Sums of squares for a spin-½ chain with XXZ, ZXX, XZX, XZ and ZX terms

Each site n ∈ ℤ has a spin ½, with Pauli matrices Xₙ, Yₙ, Zₙ, and

H = Σₙ [−XₙXₙ₊₁Zₙ₊₂ − ZₙXₙ₊₁Xₙ₊₂ + XₙZₙ₊₁Xₙ₊₂ + 2 (XₙZₙ₊₁ + ZₙXₙ₊₁)].

Bound the ground-state energy per site, e, by writing H as a constant plus squares.

Bounds are rounded outwards (lower ones down, upper ones up). Gaps come from the printed numbers.

Term by term, e ≥ −7. Anticommuting terms do better, with a term shared among its translates where that helps: (X₁Z₂ − X₂X₃Z₄ + X₂Z₃)² = 3 and (−Z₁X₂X₃ + Z₂X₃ + Z₃X₄)² = 3, which leaves X₁Z₂X₃, so e ≥ −√3 − √3 − 1 ≥ −4.465.

A square A†A has a nonnegative mean, and a Pauli string's lies in [−1, 1]. Write ≃ for equality once summed over translates.
A = 3 + X₁Z₂ + Z₁X₂ + X₂Z₃ + Z₂X₃ − X₁X₂Z₃ + X₁Z₂X₃ − Z₁X₂X₃ has A†A = 16 + 6X₁Z₂ + 6Z₁X₂ + 6X₂Z₃ + 6Z₂X₃ + 2X₁X₃ + 2Y₁Y₃ + 2Z₁Z₃ − 6X₁X₂Z₃ + 6X₁Z₂X₃ − 6Z₁X₂X₃ ≃ 16 + 12X₁Z₂ + 12Z₁X₂ + 2X₁X₃ + 2Y₁Y₃ + 2Z₁Z₃ − 6X₁X₂Z₃ + 6X₁Z₂X₃ − 6Z₁X₂X₃.
B = Y₁X₂ − X₂Y₃ − iX₁X₂Z₃ + iZ₁X₂X₃ has B†B = 4 − 4X₁X₃ − 4Y₁Y₃ − 4Z₁Z₃.
The summand of H is then ≃ (1/6) A†A + (1/12) B†B − 3, so e ≥ −3.

Matrix-product states of bond dimension χ give e ≤ −2.754 (χ = 2) and −2.764 (χ = 4 to 32). From its unrounded means, the best has ⟨A†A⟩ = 1.325 and ⟨B†B⟩ = 0.18. With their weights these contribute 0.221 + 0.015 = 0.236, which up to rounding is its excess over −3. The best product state found has −2.6837, which puts the correlation energy at about 0.0803. Gaps to −2.764 below are fractions of that.

A semidefinite program finds the best squares built from all strings, of limited length, in a window of sites, with leftover terms of H bounded by their size:

most factors | most sites spanned | window | strings | e ≥ | gap | time
1 | 1 | 4 | 13 | −7 | 53× | 0.01 s
1 | 1 | 12 | 37 | −7 | 53× | 0.02 s
2 | 2 | 4 | 40 | −3.023 | 323% | 0.02 s
2 | 2 | 10 | 112 | −2.977 | 265% | 0.3 s
2 | 3 | 6 | 100 | −2.855 | 113% | 0.2 s
3 | 3 | 4 | 112 | −2.968 | 254% | 0.1 s
3 | 3 | 6 | 208 | −2.841 | 96% | 2 s
2 | 3 | 10 | 184 | −2.833 | 86% | 2 s

So −2.833 ≤ e ≤ −2.764. The lower bound comes from the row (2, 3, 10), by a separate certificate that is not printed. The row (2, 3, 6) falls from −2.855 to −2.868 when the squares may not use Zₙ anywhere, −2.867 without Xₙ, −2.865 without XₙXₙ₊₁, −2.860 without ZₙZₙ₊₁, −2.859 without ZₙXₙ₊₁, −2.859 without XₙZₙ₊₁, −2.859 without XₙYₙ₊₁ and −2.857 without the identity. Other strings, which it uses no more than these, were not tested.

uncertified mean | best row's optimum | trial state
XₙXₙ₊₁Zₙ₊₂ | 0.047 | 0.054
ZₙXₙ₊₁Xₙ₊₂ | 0.047 | 0.054
XₙZₙ₊₁Xₙ₊₂ | −0.447 | −0.479
XₙZₙ₊₁ | −0.573 | −0.544
ZₙXₙ₊₁ | −0.573 | −0.544
XₙXₙ₊₂ | 0.475 | 0.495
YₙYₙ₊₂ | −0.009 | 0.005
ZₙZₙ₊₂ | 0.468 | 0.456